Rabi model with a Kerr term: lowest level of a sector

A doublet (σz = ±1, σ₊ = σ₋† = |↑⟩⟨↓|) couples to an untruncated oscillator a. In units of a's quantum,
H = a†a + 1.5σz + 0.5a†²a² + 0.2(a + a†)(σ₊ + σ₋).
Enclose the lowest energy E among the states that H connects to |0,↓⟩ (no quanta).

Bounds are rounded outwards (lower ones down, upper ones up). Gaps, misses and percentage errors come from the printed numbers.

aσ₊ annihilates |0,↓⟩, and a†σ₊ and a†σ₋ alternately generate |0,↓⟩, |1,↑⟩, |2,↓⟩, |3,↑⟩, |4,↓⟩, …. In this chain d(n) = ⟨n|H|n⟩ and β(n) = ⟨n−1|H|n⟩², counting sites from 0.
|2j,↓⟩: d(2j) = 2j − 1.5 + 0.5(2j)(2j−1) = 2j² + j − 1.5, β(2j) = 0.04(2j).
|2j+1,↑⟩: d(2j+1) = (2j+1) + 1.5 + 0.5(2j+1)(2j) = 2j² + 3j + 2.5, β(2j+1) = 0.04(2j+1).
Thus d = −1.5, 2.5, 1.5, 7.5, 8.5, 16.5, 19.5, 29.5, … and β = 0, 0.04, 0.08, 0.12, 0.16, 0.2, 0.24, 0.28, ….

For any weight q > 0, a link can lower the energy by at most qψ(n)² + (β/q)ψ(n−1)², by a completed square. So H ≥ diag R, with R(n) = d(n) − q(n) − β(n+1)/q(n+1) and q(0) = 0. The weights q(2j) = 2j and q(2j+1) = 2.5(2j+1) give
R(2j) = 2j² + j − 1.5 − 2j − 0.016 = 2j² − j − 1.516,
R(2j+1) = 2j² + 3j + 2.5 − 2.5(2j+1) − 0.04 = 2j² − 2j − 0.04.
So R = −1.516, −0.04, −0.516, −0.04, 4.484, … and E ≥ R(0) = −1.516.

Now keep sites 0 to 3 exact. For the tail, q(2j) = 1.25(2j) and q(2j+1) = 2.5(2j+1) give
R(2j) = 2j² + j − 1.5 − 1.25(2j) − 0.016 = 2j² − 1.5j − 1.516,
R(2j+1) = 2j² + 3j + 2.5 − 2.5(2j+1) − 0.032 = 2j² − 2j − 0.032.
Beyond site 3, R(n) ≥ R(4) = 3.484 ≥ x = −1.5102, so there the pivots of H − x, eliminated inwards by p(n) = d(n) − x − β(n+1)/p(n+1), are at least q(n). From q(4) = 5, rounding down:
p(3): 9.0102 − 0.16/5 → 8.9782
p(2): 3.0102 − 0.12/8.9782 → 2.9968
p(1): 4.0102 − 0.08/2.9968 → 3.9835
p(0): 0.0102 − 0.04/3.9835 → 0.0001
All are positive, so E ≥ −1.5102. The state ψ = (20, −1) has Σψ² = 401 and Σdψ² = −600 + 2.5 = −597.5, and the links subtract 2(20√0.04) ≥ 8, so ⟨H⟩ ≤ (−597.5 − 8)/401 ≤ −1.5099.

The coupling lowers the level by S = d(0) − E ≈ 0.0100. Each row is a separate certificate, whose pivots keep more digits than the worked ones.
last site kept | lower (pivots) | upper (chain cut there) | gap/S | time
1 | −1.510056 | −1.509975 | 0.0081 | 3 ms
2 | −1.51004187 | −1.51004151 | 3.6e-5 | 2 ms
3 | −1.5100418102 | −1.5100418091 | 1.1e-7 | 4 ms

The bound −1.516 misses by 60% of S, of which 63% is ⟨R⟩ − R(0) and 37% the dropped squares. Uncertified, ⟨a†a⟩ ≈ 0.00256 and ⟨σz⟩ ≈ −0.995.

Second-order perturbation theory about site 0 gives −1.5 − 0.04/4 ≈ −1.51000000, which is too high by 0.42% of S. Fourth order adds (0.04/4²)(0.04/4 − 0.08/3) ≈ −0.00004167, and the sum, −1.51004167, is too high by 0.0014% of S. Without the odd links (rotating-wave approximation) the lowest level is the unpaired |0,↓⟩, at −1.5, which is too high by 100% of S.

With the couplings scaled by λ, new round weights, and the miss and S taken from each row's upper bound:
λ | bound from the least R | E | its miss/S
0.25 | −1.501000 | [−1.500626, −1.500625] | 60%
0.5 | −1.50400 | [−1.50251, −1.50250] | 60%
1.5 | −1.5360 | [−1.5228, −1.5227] | 59%
2 | −1.5640 | [−1.5407, −1.5406] | 58%
3 | −1.6440 | [−1.5935, −1.5934] | 54%